Anticommuting sets for the Majorana–Hubbard model on a triangle with three tails

The γᵢ are Hermitian, with γᵢγⱼ + γⱼγᵢ = 2δᵢⱼ, and act on 8 states, of both fermion parities. A string is a Hermitian product such as iγ₁γ₂, and squares to 1. Enclose the lowest eigenvalue E₀ of
  (a) H = 3iγ₁γ₂ + 3iγ₁γ₃ − iγ₁γ₄ + 3iγ₂γ₃ − iγ₂γ₅ − iγ₃γ₆ + 3γ₁γ₃γ₄γ₆
  (b) H = −iγ₁γ₂ − iγ₁γ₃ + 3iγ₁γ₄ − iγ₂γ₃ + 3iγ₂γ₅ + 3iγ₃γ₆ + γ₁γ₂γ₃γ₅
  (c) H = 2iγ₁γ₂ + 2iγ₁γ₃ + 2iγ₁γ₄ + 2iγ₂γ₃ + 2iγ₂γ₅ + 2iγ₃γ₆ − γ₂γ₃γ₅γ₆

Bounds are rounded outwards (lower ones down, upper ones up). Percentages come from the rounded numbers as printed.

(a) Giving each term its own lowest eigenvalue, E₀ ≥ −15. These terms anticommute:
  iγ₁γ₂ with iγ₁γ₃, iγ₁γ₄, iγ₂γ₃, iγ₂γ₅, γ₁γ₃γ₄γ₆
  iγ₁γ₃ with iγ₁γ₄, iγ₂γ₃, iγ₃γ₆
  iγ₂γ₃ with iγ₂γ₅, iγ₃γ₆, γ₁γ₃γ₄γ₆
A sum Σ aP of mutually anticommuting strings squares to Σ a², so it is at least −√(Σ a²). Splitting the terms into such groups,
  3iγ₁γ₂ + 3iγ₂γ₃ + 3γ₁γ₃γ₄γ₆ ≥ −√(9 + 9 + 9) = −3√3
  3iγ₁γ₃ − iγ₁γ₄ ≥ −√(9 + 1) = −√10
  −iγ₂γ₅ − iγ₃γ₆ ≥ −2 (term by term)
and E₀ ≥ −2 − 3√3 − √10 ≥ −10.3585.

Putting a = ⟨P⟩ gives Σ⟨P⟩² ≤ 1 on any such set. These inequalities can be added with weights, even where the sets overlap. The weighted sets
  3 × {iγ₁γ₂, iγ₁γ₃, iγ₁γ₄}
  2 × {iγ₁γ₂, iγ₂γ₃, iγ₂γ₅}
  3 × {iγ₁γ₃, iγ₂γ₃, iγ₃γ₆}
  6 × {iγ₁γ₂, iγ₂γ₃, γ₁γ₃γ₄γ₆}
add up to 11⟨iγ₁γ₂⟩² + 6⟨iγ₁γ₃⟩² + 3⟨iγ₁γ₄⟩² + 11⟨iγ₂γ₃⟩² + 2⟨iγ₂γ₅⟩² + 3⟨iγ₃γ₆⟩² + 6⟨γ₁γ₃γ₄γ₆⟩² ≤ 14. By Cauchy–Schwarz, with each squared coupling divided by its coefficient in that sum,
  ⟨H⟩² ≤ 14·(9/11 + 9/6 + 1/3 + 9/11 + 1/2 + 1/3 + 9/6) = 2681/33,
so E₀ ≥ −9.0135.

For an upper bound, start from the state with iγ₁γ₃ = iγ₄γ₆ = −1, iγ₂γ₅ = 1. With c = cos θ and s = sin θ, U = exp(iθG/2) has U†PU = cP + i·sPG if P anticommutes with G. Apply U in turn for
  G = iγ₂γ₃, c₁ = 12/13, s₁ = −5/13
  G = iγ₁γ₂, c₂ = 12/13, s₂ = 5/13
Only products of the fixed strings have nonzero means in the starting state, so ⟨iγ₁γ₂⟩ = s₁ = −5/13, ⟨iγ₁γ₃⟩ = ⟨γ₁γ₃γ₄γ₆⟩ = −c₁c₂ = −144/169, ⟨iγ₁γ₄⟩ = ⟨iγ₃γ₆⟩ = 0, ⟨iγ₂γ₃⟩ = −c₁s₂ = −60/169, ⟨iγ₂γ₅⟩ = c₁c₂ = 144/169. This gives ⟨H⟩ = 3·(−5/13) + 3·(−144/169) + 3·(−60/169) − 144/169 + 3·(−144/169) = −1383/169 ≤ −8.1834.

Hence −9.0135 ≤ E₀ ≤ −8.1834, a gap of 10% of the trial energy's depth below the spectrum's mean (at 0). Numerically (uncertified) E₀ ≈ −8.2298, so the lower bound has 94% of the slack. In the numerical ground state the sets have Σ⟨P⟩² ≈ 0.86, 0.98, 0.86, 0.98. Equality in the bound would need, among other things, ⟨iγ₁γ₄⟩ ≈ 0.52, ⟨iγ₃γ₆⟩ ≈ 0.52 and ⟨iγ₁γ₂⟩ ≈ −0.42, where that state has 0.05, 0.05 and −0.38.

(b) Term by term, E₀ ≥ −13. These terms anticommute:
  iγ₁γ₂ with iγ₁γ₃, iγ₁γ₄, iγ₂γ₃, iγ₂γ₅
  iγ₁γ₃ with iγ₁γ₄, iγ₂γ₃, iγ₃γ₆
  iγ₁γ₄ with γ₁γ₂γ₃γ₅
  iγ₂γ₃ with iγ₂γ₅, iγ₃γ₆
  iγ₃γ₆ with γ₁γ₂γ₃γ₅
Grouping the terms,
  −iγ₁γ₂ − iγ₁γ₃ + 3iγ₁γ₄ ≥ −√(1 + 1 + 9) = −√11
  −iγ₂γ₃ + 3iγ₂γ₅ ≥ −√(1 + 9) = −√10
  γ₁γ₂γ₃γ₅ + 3iγ₃γ₆ ≥ −√(1 + 9) = −√10
and E₀ ≥ −2√10 − √11 ≥ −9.6412.

The weighted sets
  1 × {iγ₁γ₂, iγ₁γ₃, iγ₁γ₄}
  2 × {iγ₁γ₂, iγ₂γ₃, iγ₂γ₅}
  1 × {iγ₁γ₄, γ₁γ₂γ₃γ₅}
  1 × {iγ₁γ₃, iγ₂γ₃, iγ₃γ₆}
  1 × {iγ₃γ₆, γ₁γ₂γ₃γ₅}
add up to 3⟨iγ₁γ₂⟩² + 2⟨iγ₁γ₃⟩² + 2⟨iγ₁γ₄⟩² + 3⟨iγ₂γ₃⟩² + 2⟨iγ₂γ₅⟩² + 2⟨iγ₃γ₆⟩² + 2⟨γ₁γ₂γ₃γ₅⟩² ≤ 6. By Cauchy–Schwarz,
  ⟨H⟩² ≤ 6·(1/3 + 1/2 + 9/2 + 1/3 + 9/2 + 9/2 + 1/2) = 91,
so E₀ ≥ −√91 ≥ −9.5394.

For an upper bound, start from the state with iγ₁γ₄ = iγ₂γ₅ = iγ₃γ₆ = −1. Apply U for
  G = iγ₃γ₄, c₁ = 24/25, s₁ = 7/25
Then ⟨iγ₁γ₂⟩ = ⟨iγ₂γ₃⟩ = 0, ⟨iγ₁γ₃⟩ = s₁ = 7/25, ⟨iγ₁γ₄⟩ = ⟨iγ₃γ₆⟩ = −c₁ = −24/25, ⟨iγ₂γ₅⟩ = −1, ⟨γ₁γ₂γ₃γ₅⟩ = −s₁ = −7/25. This gives ⟨H⟩ = −7/25 + 3·(−24/25) + 3·(−1) + 3·(−24/25) − 7/25 = −9.32.

Hence −9.5394 ≤ E₀ ≤ −9.32, a gap of 2.4% of the trial energy's depth below the spectrum's mean (at 0). Numerically E₀ ≈ −9.4848, so the upper bound has 75% of the slack. In the ground state the sets have Σ⟨P⟩² ≈ 1.00, 1.00, 0.98, 1.00, 0.98. Equality in the bound would need, among other things, ⟨iγ₁γ₂⟩ ≈ 0.21 and ⟨iγ₂γ₃⟩ ≈ 0.21, where that state has 0.16 and 0.16.

(c) Term by term, E₀ ≥ −13. These terms anticommute:
  iγ₁γ₂ with iγ₁γ₃, iγ₁γ₄, iγ₂γ₃, iγ₂γ₅, γ₂γ₃γ₅γ₆
  iγ₁γ₃ with iγ₁γ₄, iγ₂γ₃, iγ₃γ₆, γ₂γ₃γ₅γ₆
  iγ₂γ₃ with iγ₂γ₅, iγ₃γ₆
Grouping the terms,
  2iγ₁γ₂ + 2iγ₁γ₃ + 2iγ₁γ₄ ≥ −√(4 + 4 + 4) = −2√3
  2iγ₂γ₃ + 2iγ₂γ₅ ≥ −√(4 + 4) = −2√2
  2iγ₃γ₆ − γ₂γ₃γ₅γ₆ ≥ −3 (term by term)
and E₀ ≥ −3 − 2√2 − 2√3 ≥ −9.2926.

The weighted sets
  2 × {iγ₁γ₂, iγ₁γ₃, iγ₁γ₄}
  2 × {iγ₁γ₂, iγ₂γ₃, iγ₂γ₅}
  2 × {iγ₁γ₃, iγ₂γ₃, iγ₃γ₆}
  1 × {iγ₁γ₂, iγ₁γ₃, γ₂γ₃γ₅γ₆}
add up to 5⟨iγ₁γ₂⟩² + 5⟨iγ₁γ₃⟩² + 2⟨iγ₁γ₄⟩² + 4⟨iγ₂γ₃⟩² + 2⟨iγ₂γ₅⟩² + 2⟨iγ₃γ₆⟩² + ⟨γ₂γ₃γ₅γ₆⟩² ≤ 7. By Cauchy–Schwarz,
  ⟨H⟩² ≤ 7·(4/5 + 4/5 + 4/2 + 4/4 + 4/2 + 4/2 + 1) = 336/5,
so E₀ ≥ −8.1976.

For an upper bound, start from the state with iγ₁γ₄ = iγ₂γ₅ = iγ₃γ₆ = −1. Apply U in turn for
  G = iγ₃γ₅, c₁ = 15/17, s₁ = −8/17
  G = iγ₃γ₄, c₂ = 24/25, s₂ = −7/25
  G = iγ₂γ₄, c₃ = 24/25, s₃ = −7/25
Then ⟨iγ₁γ₂⟩ = c₂s₃ = −168/625, ⟨iγ₁γ₃⟩ = s₂ = −7/25, ⟨iγ₁γ₄⟩ = −c₂c₃ = −576/625, ⟨iγ₂γ₃⟩ = s₁c₂c₃ = −4608/10625, ⟨iγ₂γ₅⟩ = −c₁c₃ = −72/85, ⟨iγ₃γ₆⟩ = −c₁c₂ = −72/85, ⟨γ₂γ₃γ₅γ₆⟩ = c₂c₃ = 576/625. This gives ⟨H⟩ = 2·(−168/625) + 2·(−7/25) + 2·(−576/625) + 2·(−4608/10625) + 2·(−72/85) + 2·(−72/85) − 576/625 ≤ −8.1180.

Hence −8.1976 ≤ E₀ ≤ −8.1180, a gap of 0.98% of the trial energy's depth below the spectrum's mean (at 0). Numerically E₀ ≈ −8.1553, so the lower bound has 53% of the slack. In the ground state the sets have Σ⟨P⟩² ≈ 0.99, 0.99, 0.99, 0.99. Equality in the bound would need, among other things, ⟨iγ₂γ₃⟩ ≈ −0.43, ⟨iγ₁γ₂⟩ ≈ −0.34 and ⟨iγ₁γ₃⟩ ≈ −0.34, where that state has −0.39, −0.32 and −0.32.